Stretching zero-point energy of methoxyallene

Consider the 6 bonds to hydrogen of methoxyallene (SMILES C=C=COC), with the dihedral C–C–O–C near 160°, leaving out all other motion: 1 is C–H (1.099 Å, a = 1.93 Å⁻¹); 2 is C–H (1.106 Å, a = 1.97 Å⁻¹); 3 is C–H (1.107 Å, a = 1.97 Å⁻¹); 4 is C–H (1.101 Å, a = 1.95 Å⁻¹); 5 is C–H (1.098 Å, a = 1.95 Å⁻¹); 6 is C–H (1.098 Å, a = 1.95 Å⁻¹). With Δrᵢ a bond's extension and aᵢ its Morse parameter, let xᵢ = aᵢΔrᵢ ∈ ℝ, pᵢ = −i∂/∂xᵢ and yᵢ = 1 − exp(−xᵢ). Wilson's kinetic matrix and B3LYP/def2-SVP force constants, rounded and without couplings under 0.4%, give symmetric matrices g and f. In cm⁻¹, H = p·gp + y·fy, with

p·gp = 67.5p₁² + 70.4(p₂² + p₃²) + 68.9(p₄² + p₅² + p₆²) − 3.4(p₁p₂ + p₁p₃) − 3.5p₂p₃ − 4.7p₅p₆,
y·fy = 36500y₁² + 33000y₂² + 32800y₃² + 35200y₄² + 35800(y₅² + y₆²) + 430y₁y₂ + 380y₁y₃ + 560y₂y₃ + 540y₅y₆.

Bound its lowest eigenvalue E. All claims are about this model, not about experiment.

Bounds, including any figure marked "at least", are rounded outwards (lower ones down, upper ones up); within lower bounds, ε and d·η/2 are rounded up, and the bonds' energies down. The percentages below come from the printed numbers.

Uncoupled, each bond would be a Morse oscillator with energy √(gᵢᵢfᵢᵢ) − gᵢᵢ/4, in all 1552.7587 + 1506.6047 + 1501.9789 + 1540.1061 + 1553.3227 + 1553.3227 = 9208.0938. Since |2gᵢⱼpᵢpⱼ| ≤ ε(gᵢᵢpᵢ² + gⱼⱼpⱼ²) for ε = |gᵢⱼ|/√(gᵢᵢgⱼⱼ), and likewise for f, paying for the cross terms leaves the shares (0.95, 0.95, 0.95, 1, 0.965, 0.965) of the gᵢᵢ and (0.987, 0.984, 0.985, 1, 0.992, 0.992) of the fᵢᵢ. So E ≥ 1503.88 + 1456.95 + 1453.23 + 1540.1 + 1520.01 + 1520.01 = 8994.18, and with one quantum in bond 3 the next level is at least 11800.32.

Completing a square with any vector field F(x) gives p·gp ≥ div F − F·g⁻¹F. Take F = N(y − η) for a matrix N with diagonal d, so that div F = Σdᵢ(1 − yᵢ), and put η = f⁻¹d/2. What remains is a quadratic form, and

E ≥ tr N − d·η/2 whenever f − Nᵀg⁻¹N ⪰ 0.

For N = diag(1539.8, 1496.7, 1491.5, 1557.3, 1549.3, 1549.3) that matrix has the pivots 1330, 840, 1.98, 1.40, 922, 3.84, and E ≥ 9183.9 − 100.00. The choice N = √(gf) makes the matrix vanish. Its trace is half the sum of the harmonic frequencies 3004.4, 3068.6, 3098.7, 3114.7, 3151.5, 3182.1, which before their rounding is at least 9310.008. It has d = (1569.28, 1523.80, 1519.18, 1557.33, 1570.21, 1570.21) and η = (0.0212, 0.0228, 0.0228, 0.0221, 0.0218, 0.0218), whose unrounded values give d·η/2 ≤ 102.759.

From above, take the product of exp(−bᵢ(1 − mᵢ)xᵢ + bᵢyᵢ), with b = (23.25, 21.65, 21.58, 22.6, 22.79, 22.79) and means ⟨y⟩ = m = (0.0212, 0.0228, 0.0228, 0.0221, 0.0218, 0.0218). Its energy is 4552.42 (kinetic) + 4553.86 (variances) + 102.77 (m·fm). Ritz's method multiplies it by polynomials in y. Each distance below is to the best opposite bound, 9207.264082 or 9207.264085, relative to the anharmonic correction 102.759.

method | bound | distance | time
N diagonal | ≥ 9083.90 | 120% | 30 ms
N on bonds that meet (14 entries) | ≥ 9207.249 | 0.015% | 30 ms
N full (36 entries) | ≥ 9207.249 | 0.015% | 7 ms
degree 0 (1 function) | ≤ 9209.1 | 1.8% | 40 ms
degree 2 (28 functions) | ≤ 9207.292 | 0.027% | 40 ms
degree 4 (210 functions) | ≤ 9207.264132 | 4.9×10⁻⁵% | 50 ms
degree 6 (924 functions) | ≤ 9207.264085 | 2.9×10⁻⁶% | 80 ms

Temple's inequality, with the variance 0.002986 at degree 6 and the next level's bound 11800.32, gives E ≥ 9207.264082. That beats the full N. So 9207.264082 ≤ E ≤ 9207.264085 for methoxyallene, and the uncoupled value is too high by at least 0.82.

Forcing some entries of N to zero, and maximizing its trace again, shows what the 5 kinds of pair with the largest |NᵢⱼNⱼᵢ| are worth; the loss is the fall in the lower bound. Couplings are relative to the geometric mean of the diagonal, and the correlation of the y's is the Ritz state's.

pairs | bonds | in g | in f | correlation | loss
(5,6) | C–H, C–H | −0.034 | 0.008 | −0.021 | 41
(1,3) | C–H, C–H | −0.025 | 0.005 | −0.015 | 29
(1,2) | C–H, C–H | −0.025 | 0.006 | −0.015 | 28
(2,3) | C–H, C–H | −0.025 | 0.009 | −0.017 | 25
(1,4) | C–H, C–H | 0 | 0 | 0.000 | <0.3

For other masses, recalculate the full N, and the Ritz value at degree 6 with b and m adapted to the new g. A deuteron on bond 1 makes g₁₁ = 36.37 and 8797.162 ≤ E ≤ 8797.178. A deuteron on bond 2 makes g₂₂ = 37.97 and 8810.090 ≤ E ≤ 8810.106. A deuteron on bond 3 makes g₃₃ = 37.97 and 8811.327 ≤ E ≤ 8811.343. A deuteron on bond 4 makes g₄₄ = 37.12 and 8800.940 ≤ E ≤ 8800.955. A deuteron on bond 5 makes g₅₅ = 37.12 and 8797.070 ≤ E ≤ 8797.086. A deuteron on bond 6 makes g₆₆ = 37.12 and 8797.070 ≤ E ≤ 8797.086. These brackets do not decide which site is lowest.

Gaps and ratios use the printed bounds unless stated. Intermediate decimals and uncertified values are each rounded from full precision. The final lower bound is from Temple's inequality.